A ground-state bootstrap for a spin-½ chain with XXZ, YZY and ZZ terms

Each site n ∈ ℤ has a spin ½, with Pauli matrices Xₙ, Yₙ, Zₙ, and

H = Σₙ [XₙXₙ₊₁Zₙ₊₂ − YₙZₙ₊₁Yₙ₊₂ + ZₙZₙ₊₁].

Without a trial state, bound ⟨YₙZₙ₊₁Yₙ₊₂⟩ and the energy per site, e, in every translation-invariant ground state.

Bounds are rounded outwards (lower ones down, upper ones up). Widths and percentages come from the printed bounds.

A ground state is stationary and no local operator A can lower its energy, so ⟨[H, A]⟩ = 0 and ⟨A†[H, A]⟩ ≥ 0. Here

[H, Xₙ] = 2i(Zₙ₋₁Yₙ + YₙZₙ₊₁ + Xₙ₋₂Xₙ₋₁Yₙ + Yₙ₋₂Zₙ₋₁Zₙ − Yₙ₋₁YₙYₙ₊₁ + ZₙZₙ₊₁Yₙ₊₂),
[H, Yₙ] = 2i(−Zₙ₋₁Xₙ − XₙZₙ₊₁ − Xₙ₋₂Xₙ₋₁Xₙ + Xₙ₋₁ZₙZₙ₊₁ + Yₙ₋₁XₙYₙ₊₁ + ZₙXₙ₊₁Zₙ₊₂),
[H, Zₙ] = 2i(−Yₙ₋₂Zₙ₋₁Xₙ − Xₙ₋₁YₙZₙ₊₁ − XₙZₙ₊₁Yₙ₊₂ − YₙXₙ₊₁Zₙ₊₂).

A semidefinite program over locally translation-invariant density matrices on four spins gives only ⟨YₙZₙ₊₁Yₙ₊₂⟩ ≥ −1. Each line adds one equation, or the real part of one inequality, rescaled and with its strings translated to the origin. It was picked for its gain and brevity, from up to 12 violated ones tried at that step. Its value at the previous optimum and the program's new bound follow. Any last steps that gained almost nothing are left out.
- A = Y₂ + 2iZ₁X₂: ⟨10Z₁Z₂ + 4Z₁Z₃ + 7X₁X₂Z₃ − 4Y₁Y₂Z₃ − 13Y₁Z₂Y₃⟩ ≤ −4 (was 13.00), and now ⟨YₙZₙ₊₁Yₙ₊₂⟩ ≥ −0.238.
- A = 2X₁ − iY₁Z₂: ⟨10Z₁Z₂ + 4Z₁Z₃ + 7X₁X₂Z₃ − 13Y₁Z₂Y₃ + 4X₁X₂Z₄⟩ ≤ −4 (was −3.07), and now ⟨YₙZₙ₊₁Yₙ₊₂⟩ ≥ −0.230.

Starting afresh from e ≤ 1.673:
- A = Y₂ + iZ₁X₂: ⟨2Z₁Z₂ + Z₁Z₃ + 2X₁X₂Z₃ − Y₁Y₂Z₃ − 2Y₁Z₂Y₃⟩ ≤ −1 (was 4.53), and now e ≤ 0.113.
- A = X₁Y₂ − Y₁X₂: ⟨2Z₁Z₂ − 2Z₁Z₃ + 3X₁X₂Z₃ + Y₁Y₂Z₃ − 2Y₁Z₂Y₃ − X₁X₂Z₄⟩ ≤ 0 (was 2.82), and now e ≤ −0.099.
- A = 2X₁ − iY₁Z₂: ⟨10Z₁Z₂ + 4Z₁Z₃ + 7X₁X₂Z₃ − 13Y₁Z₂Y₃ + 4X₁X₂Z₄⟩ ≤ −4 (was 1.41), and now e ≤ −0.241.
No short condition was found that clearly improves ⟨YₙZₙ₊₁Yₙ₊₂⟩ ≤ 1.

The state may be averaged over complex conjugation and over the Pauli strings that commute with H, which settles many equations. With the remaining ones that fit the window (for single strings A within it), and the inequalities of all A on k adjacent spins, the bounds are as follows. Widths are those of e, relative to the estimate |e| ≈ 1.31908 from the trial state below.

spins | k | equations | ⟨YₙZₙ₊₁Yₙ₊₂⟩ | e | width / |e| | time
3 | 1 | 0 | −0.573 to 1 | −1.733 to 0.001 | 131% | 0.06 s
4 | 2 | 2 | −0.163 to 1 | −1.481 to −0.409 | 81% | 0.09 s
5 | 3 | 10 | 0.008 to 0.969 | −1.438 to −0.700 | 56% | 0.6 s
6 | 3 | 44 | 0.045 to 0.869 | −1.3497 to −0.707 | 49% | 6 s

A matrix-product state of bond dimension 32 has ⟨YₙZₙ₊₁Yₙ₊₂⟩ = 0.2750 and proves e ≤ −1.31908. On six spins:

conditions | ⟨YₙZₙ₊₁Yₙ₊₂⟩
equations only | −0.866 to 0.869
equations, k = 1 | −0.326 to 0.869
equations, k = 2 | −0.069 to 0.869
equations, k = 3 | 0.045 to 0.869
e ≤ −1.31908 only | 0.196 to 0.765
equations, k = 3, e ≤ −1.31908 | 0.227 to 0.691

The interval from commutators, of width 0.824, is 1.4 times wider than the one from the trial energy, of width 0.569. On six spins positivity alone gives e ≥ −1.3516, and commutators raise that to −1.3497, closing about 6% of its gap to −1.31908. Without a trial state, the best bounds are 0.045 ≤ ⟨YₙZₙ₊₁Yₙ₊₂⟩ ≤ 0.869 and −1.3497 ≤ e ≤ −0.707. They come from the first table's row for six spins. The programs' certificates are not printed.